The one-dimensional exponential model of [Li–He]⁺

Four electrons on a continuous line repel by w(r) = exp(−r/3), in atomic units. Fixed nuclei of charges 3 and 2 at x = −1.5 and 1.5 attract each with v(x) = −3 exp(−|x + 1.5|/3) − 2 exp(−|x − 1.5|/3). E is the lowest triplet, and E′ the second triplet. Nuclear repulsion is not included.

Bounds, including those on v, orbital energies and Onsager's cost, are rounded outwards (lower ones down, upper ones up). Gaps and the percentage recovered come from the printed numbers.

Cutting the line at ±15 with Neumann conditions can only lower E, and v ≥ −0.042 outside. With one, two, three or four electrons out there, their repulsion dropped and the rest bounded as below, the energy is at least −7.114 − 0.042 = −7.156, −5.500 − 2 × 0.042 = −5.584, −3.096 − 3 × 0.042 = −3.222 or −4 × 0.042 = −0.168. So a lower bound for |x| < 15 holds on the whole line, up to −7.156.

At the nuclei, v(−1.5) = −3 − 2 exp(−1) = −3.736 and v(1.5) = −3 exp(−1) − 2 = −3.104. Inside the cuts, orbitals 1 to 5 have energies of at least −3.096, −2.600, −2.029, −1.548, −1.167. Dropping w gives E ≥ −2 × 3.096 − 2.600 − 2.029 = −10.821.

Onsager: w is positive definite, so the four electrons with countercharges 1.9 and 1.3 at −1.5 and 1.5 have energy ≥ 0, self-terms included. In place of their repulsion, v becomes −1.1 exp(−|x + 1.5|/3) − 0.7 exp(−|x − 1.5|/3), at a cost of ½(4 + 1.9² + 1.3²)w(0) + 2.47w(3) ≤ 5.559. The new levels inside the cuts give E ≥ −2 × 1.051 − 0.755 − 0.458 − 5.559 = −8.874, recovering 64% of w's effect (about 3.05).

A preliminary trial state gives E ≤ −7.76. Bazley's inequality w ≥ P[P(w + c)⁻¹P]⁻¹P − c holds for any projection P and shift c > 0. If P keeps the orbital products with energy under the cutoff −7.76 + 6c, all others stay at or above −7.76, and a finite matrix gives the bound. Projected singly, the pairs in the orbitals (1,1,2,3), even or odd under exchange, would trade means for harmonic means:
pair | number | ⟨w⟩ | 1/⟨1/(w + 0.1)⟩ − 0.1
(1,1) even | 1 | 0.728 | 0.683
(1,2) odd | 1.5 | 0.567 − 0.090 ≈ 0.477 | 0.440
(1,2) even | 0.5 | 0.567 + 0.090 ≈ 0.657 | 0.590
(1,3) odd | 1.5 | 0.550 − 0.047 ≈ 0.503 | 0.456
(1,3) even | 0.5 | 0.550 + 0.047 ≈ 0.597 | 0.492
(2,3) odd | 1 | 0.530 − 0.101 ≈ 0.429 | 0.355
First order is about −10.821 + 0.728 + 1.5 × 0.477 + 0.5 × 0.657 + 1.5 × 0.503 + 0.5 × 0.597 + 0.429 ≈ −7.567. The cutoff −7.16 keeps 203 triplets and gives −7.775. The best trial state's main configurations in the first eight orbitals have these uncertified weights.
orbitals | energy | in that matrix's lowest state | in the best trial state
(1,1,2,3) | −2 × 3.096 − 2.600 − 2.029 = −10.821 | 0.7519 | 0.7498
(1,1,2,5) | −2 × 3.096 − 2.600 − 1.167 = −9.959 | 0.1439 | 0.1447
(1,1,3,4) | −2 × 3.096 − 2.029 − 1.548 = −9.769 | 0.0579 | 0.0585
(1,2,2,4) | −3.096 − 2 × 2.600 − 1.548 = −9.844 | 0.0094 | 0.0095
(1,2,3,3) | −3.096 − 2.600 − 2 × 2.029 = −9.754 | 0.0088 | 0.0088
(1,2,3,4) | −3.096 − 2.600 − 2.029 − 1.548 = −9.273 | 0.0072 | 0.0075
(1,1,2,4) | −2 × 3.096 − 2.600 − 1.548 = −10.340 | 0.0075 | 0.0073
all others | – | 0.0134 | 0.0139

Rayleigh–Ritz with walls at ±15 gives upper bounds, and gaps are relative to w's effect, 3.05.
c | cutoff | Neumann states | lower | upper | gap | time
0.1 | −7.16 | 203 | −7.7747 | −7.7684 | 0.21% | 0.12 s
0.3 | −5.96 | 656 | −7.7716 | −7.7689 | 0.089% | 0.40 s
At the fixed cutoff −7.16, c = 0.005 gives −7.7761, c = 0.05 gives −7.7753, c = 0.1 gives −7.7747 and c = 0.11 gives only the omitted states' −7.16 − 6 × 0.11 = −7.82. Altogether −7.7716 ≤ E ≤ −7.7689.

The same method encloses the other state.
state | bound without w (inside the cuts) | main orbitals and weight | lower | upper | minus E
second triplet | −10.340 | (1,1,2,4), 54% | −7.5340 | −7.5314 | [0.2349, 0.2402]

Moving the two nuclei gives:
distance | nuclear repulsion | that plus E | E′ − E
2 | 6w(2) = 3.0805 | [−5.3028, −5.2998] | [0.2557, 0.2616]
2.5 | 6w(2.5) = 2.6076 | [−5.4611, −5.4584] | [0.2434, 0.2500]
3 | 6w(3) = 2.20728 | [−5.5644, −5.5616] | [0.2349, 0.2402]
3.5 | 6w(3.5) = 1.8684 | [−5.6347, −5.6309] | [0.2304, 0.2378]
4.5 | 6w(4.5) = 1.3388 | [−5.7116, −5.7077] | [0.2294, 0.2371]
The total falls at each step outwards.